Casimir bounds for a Heisenberg magnet on the infinite dice lattice

Site i has spin sᵢ and spin vector Sᵢ (ħ = 1), for which its name also stands. Letters name the sites of a cell, subscripts give the cell's coordinates, and H is the sum of h over all translations. Enclose the ground-state energy per cell, e₀, for
  (a) h = a₀₀·b₀₀ + a₁₀·b₀₀ + a₀₁·b₀₀ + a₁₀·c₀₀ + a₀₁·c₀₀ + a₁₁·c₀₀, with all spins 3/2
  (b) h = 2a₀₀·b₀₀ + 2a₁₀·b₀₀ + 2a₀₁·b₀₀ + 3a₁₀·c₀₀ + 3a₀₁·c₀₀ + 3a₁₁·c₀₀, with spin 1 on sites a and c; 2 on site b
  (c) h = 3a₀₀·b₀₀ + 3a₁₀·b₀₀ + 3a₀₁·b₀₀ + 4a₁₀·c₀₀ + 4a₀₁·c₀₀ + 4a₁₁·c₀₀, with spin 1 on sites a and b; 1/2 on site c

(a) Giving each term its own lowest eigenvalue, e₀ ≥ −45/2. Larger blocks can do better, and the addition of angular momenta solves some of them. Translates of a term count as the same term.

If the spins of two groups of sites add up to p ≥ q, the scalar product of their spin vectors is at least −q(p + 1). Allowing stars (a site with some of its neighbours), write h as the sum of the left sides in
  a₁₁·(c₀₀ + b₁₀ + c₁₀ + b₀₁ + c₀₁ + b₁₁) ≥ −(3/2)·10 = −15
So e₀ ≥ −15. Allowing bipartite blocks (two groups with every bond between them) gains nothing.

For an upper bound, take the state, repeated in every cell, with
  a₀₀ᶻ = −3/2, b₀₀ᶻ = c₀₀ᶻ = 3/2
A bond between separate factors of the state gives ⟨Sᵢᶻ⟩⟨Sⱼᶻ⟩. This gives ⟨h⟩ = (−3/2)·(3/2) + (3/2)·(−3/2) + (3/2)·(−3/2) + (3/2)·(−3/2) + (3/2)·(−3/2) + (3/2)·(−3/2) = −27/2 = −13.5.

Hence −15 ≤ e₀ ≤ −13.5, a gap of 11% of the trial energy's depth below the spectrum's mean (at 0).

(b) Term by term, e₀ ≥ −36.

Allowing stars, write h as the sum of the left sides in
  a₁₁·(c₀₀ + c₁₀ + c₀₁) ≥ −1·4 = −4
  2a₁₁·(c₀₀ + b₁₀ + c₁₀ + b₀₁ + c₀₁ + b₁₁) ≥ −2·1·10 = −20
The shared terms add up: 1 + 2 = 3 for a₁₁·c₀₀, a₀₁·c₀₀, a₁₀·c₀₀. So e₀ ≥ −24. Allowing bipartite blocks gains nothing.

For an upper bound, take the state, repeated in every cell, with
  a₀₀ᶻ = −1, b₀₀ᶻ = 2, c₀₀ᶻ = 1
This gives ⟨h⟩ = 2·(−1)·2 + 2·2·(−1) + 2·2·(−1) + 3·(−1) + 3·(−1) + 3·(−1) = −21.

Hence −24 ≤ e₀ ≤ −21, a gap of 14% of the trial energy's depth below the spectrum's mean (at 0).

(c) Term by term, e₀ ≥ −30.

Allowing stars, write h as the sum of the left sides in
  3a₁₁·(c₀₀ + b₁₀ + c₁₀ + b₀₁ + c₀₁ + b₁₁) ≥ −3·1·(11/2) = −33/2
  c₀₀·(a₁₀ + a₀₁ + a₁₁) ≥ −(1/2)·4 = −2
Here 3 + 1 = 4 for a₁₁·c₀₀, a₀₁·c₀₀, a₁₀·c₀₀. So e₀ ≥ −37/2 = −18.5. Allowing bipartite blocks gains nothing.

For an upper bound, take the state, repeated in every cell, with
  a₀₀ᶻ = −1, b₀₀ᶻ = 1, c₀₀ᶻ = 1/2
This gives ⟨h⟩ = 3·(−1) + 3·(−1) + 3·(−1) + 4·(1/2)·(−1) + 4·(1/2)·(−1) + 4·(1/2)·(−1) = −15.

Hence −18.5 ≤ e₀ ≤ −15, a gap of 23% of the trial energy's depth below the spectrum's mean (at 0).